The lowest energy per electron in the attractive Hubbard model on a chain with four-rings and five sites per cell

Spin-½ electrons move on an infinite one-dimensional lattice with sites A, B, C, D and E in each cell. Each cell's bonds, with the far end's cell offset in brackets, are of four types:
  α: A–B, B–E(1)
  β: A–C, E–C(1)
  γ: C–D
  δ: C–E, A–C(1)
Coordination numbers are 3 for A and E, 2 for B, 5 for C, and 1 for D.

  H = −Σ_bonds t T_ij + Σ_sites U d_i,

with T_ij = Σ_σ (c†_iσ c_jσ + h.c.), n_i = n_i↑ + n_i↓ and d_i = n_i↑ n_i↓. Here t = 1 and U = −3. What is the least x = x_c for which H + xN ≥ 0 at every electron number N? Then −x_c is the infimum of the energy per electron.

Bounds are rounded outwards (lower ones down, upper ones up), and Lanczos's values of Δ up. Percentages come from the printed bounds.

A lower bound on x_c. A pair of energy Δ shows that x_c ≥ −Δ/2. At wave number k the one-electron levels solve ε⁵ − (7 + 4 cos k)ε³ + (4 − 2 cos 2k)ε = 0. Apply 2 c†_A↑ c†_A↓ + c†_B↑ c†_B↓ + 4 c†_C↑ c†_C↓ + 2 c†_E↑ c†_E↓, summed over the cells R with phase exp(ikR) at k = 0, to the empty lattice. Lanczos's recursion from this state has the diagonal elements −3, 0, −466/11797, ≈0.065840, ≈−0.031103 and squared couplings 14.24, 35391/2225, ≈10.311, ≈9.6323. Numbers marked ≈ are rounded from exact fractions, which the later steps use. Two vectors give Δ = −1.5 − √(2.25 + 14.24) ≤ −5.5607, and further ones −6.5120, −6.7896 and −6.8746.
A larger basis has every configuration, up to translation, that H reaches in a few steps from a pair within one site. With 153 of them, the lowest Δ is about −6.933 at k = 0, −6.888 at π/6, −6.753 at π/3, −6.535 at π/2, −6.245 at 2π/3, −5.910 at 5π/6 and −5.679 at π. At k = 0 the proved bounds are:
steps | configurations | x_c is at least
1 | 19 | 2.7946
2 | 45 | 3.2604
3 | 75 | 3.4024
4 | 103 | 3.4446
6 | 153 | 3.4665
9 | 227 | 3.4719
12 | 303 | 3.4725
One electron at k = 0 has energy at most −3.2886, so x_c ≥ 3.2886, which is no better.

An upper bound. Spread the terms of one cell of H + xN over equivalent places in a cluster operator h, or in several (I, II, …). The whole is then a positive sum of symmetric copies of these, so if the empty state is lowest in each, it is an exact ground state. The table has the least x for which this was proved, with each type of term's total shared equally and with the shares optimized. In equal sharing, each of several clusters counts once for every symmetric copy that it has per cell. The equivalent sites are A ~ E. Sites are named by position, so B1 is site B of cell 1.
row | sites | bonds | equal weights | optimized | excess over 3.4725 | seconds
(a) | C0 D0; A0 B0; A0 C1; A0 C0 | 1γ; 1α; 1δ; 1β | 4.695 | 4.063 | 17% | <0.1
(b) | A0 B0 C1; A0 C0 D0 | 1α 1δ; 1β 1γ | 4.139 | 4.010 | 15% | <0.1
(c) | A0 C1 D1; A0 B0 C0 | 1γ 1δ; 1α 1β | 4.139 | 4.010 | 15% | 0.1
(d) | A0 B0 C1 D1; A0 C0 E0 C1 | 1α 1γ 1δ; 2β 2δ | 4.722 | 3.773 | 8.7% | 0.2
(e) | A0 B0 C0 C1; A0 B0 C1 D1 | 1α 1β 1δ; 1α 1γ 1δ | 4.737 | 3.799 | 9.4% | 0.1
(f) | A0 B0 E0 C1 D1 | 1α 1β 1γ 1δ | 3.918 | 3.859 | 11% | <0.1
(g) | A0 B0 C0 C1 D1 | 1α 1β 1γ 1δ | 3.803 | 3.784 | 9.0% | <0.1
(h) | A0 B0 E0 C1 D1 E1 | 2α 1β 1γ 2δ | 3.874 | 3.777 | 8.8% | 0.2
(i) | A0 B0 C0 C1 D1 E1 | 2α 1β 1γ 2δ | 4.100 | 3.720 | 7.1% | 0.4
(j) | A0 B0 C0 E0 C1 D1 E1 | 2α 2β 1γ 3δ | 3.862 | 3.673 | 5.8% | 1
(k) | A0 B0 C0 C1 D1 E1 C2 | 2α 2β 1γ 2δ | 4.085 | 3.663 | 5.5% | 0.6

Row (a), with sites numbered from 1 as listed, has bonds γ 12 in I, α 12 in II, δ 12 in III and β 12 in IV. At x = 4.07, take
  h on I = −T_12 + 0.018 d_1 − 3 d_2 + 0.248 n_1 + 4.07 n_2.
  h on II = −2 T_12 + 0.326 d_1 − 3 d_2 + 0.99 n_1 + 4.07 n_2.
  h on III = −2 T_12 − 3.163 d_1 − 1.509 d_2 + 3.575 n_1 + 1.911 n_2.
  h on IV = −2 T_12 − 3.163 d_1 − 1.509 d_2 + 3.575 n_1 + 1.911 n_2.
With 1, 2, … electrons the lowest levels are all positive: about 0.002, 0.004, 3.91, 5.65 on I; 0.006, 0.01, 4.25, 7.45 on II; 0.58, 0.007, 3.89, 6.30 on III; 0.58, 0.007, 3.89, 6.30 on IV. So x_c ≤ 4.07. The table's 4.063 has a separate certificate, not shown, with less rounded coefficients.

Row (b) has bonds α 12, δ 13 in I and β 12, γ 23 in II. At x = 4.02, take
  h on I = −2 T_12 − 2 T_13 − 3.992 d_1 − 3 d_2 − 1.055 d_3 + 4.881 n_1 + 4.02 n_2 + 1.653 n_3.
  h on II = −2 T_12 − T_23 − 2.008 d_1 − 1.945 d_2 − 3 d_3 + 3.159 n_1 + 2.367 n_2 + 4.02 n_3.
The levels are all positive: about 0.45, 0.01, 2.61, 3.93, 9.38, 13.06 on I; 0.55, 0.01, 3.42, 5.07, 9.10, 12.14 on II. So x_c ≤ 4.02. The table's 4.010 has a separate certificate.

Row (d) has bonds α 12, γ 34, δ 13 in I and β 12 34, δ 14 23 in II. At x = 3.78, take
  h on I = −2 T_12 − T_34 + 0.483 d_1 − 3 d_2 + 0.026 d_3 − 3 d_4 + 1.068 n_1 + 3.78 n_2 + 0.269 n_3 + 3.78 n_4.
  h on II = −2(T_12 + T_34)/2 − 2(T_14 + T_23)/2 − 6.483(d_1 + d_3)/2 − 3.026(d_2 + d_4)/2 + 6.492(n_1 + n_3)/2 + 3.511(n_2 + n_4)/2.
The levels are all positive: about 0.004, 0.009, 0.02, 0.02, 3.57, 5.14, 9.10, 12.30 on I; 0.37, 0.005, 1.32, 1.81, 4.38, 5.31, 8.37, 10.50 on II. So x_c ≤ 3.78. The table's 3.773 has a separate certificate.

Row (i) has bonds α 12 26, β 13, γ 45, δ 14 46. At x = 3.72, take
  h = −1.649 T_12 − 0.351 T_26 − 2 T_13 − T_45 − 1.835 T_14 − 0.165 T_46 − 6.391 d_1 + 0.391 d_6 − 3 d_2 − 1.197 d_3 − 1.803 d_4 − 3 d_5 + 7.347 n_1 + 0.093 n_6 + 3.72 n_2 + 1.62 n_3 + 2.1 n_4 + 3.72 n_5.
The levels are all positive: about 0.0003, 0.0003, 0.14, 0.59, 1.69, 2.23, 5.17, 6.21, 9.67, 11.16, 18.24, 22.20. So x_c ≤ 3.72.

Row (k) is best, and equal weights reach only 3.803. Result: 3.4725 ≤ x_c ≤ 3.663. So no larger complex can lie more than 0.1905 per electron below the best of the trial states. The upper bound comes from row (k), by a separate certificate that is not shown.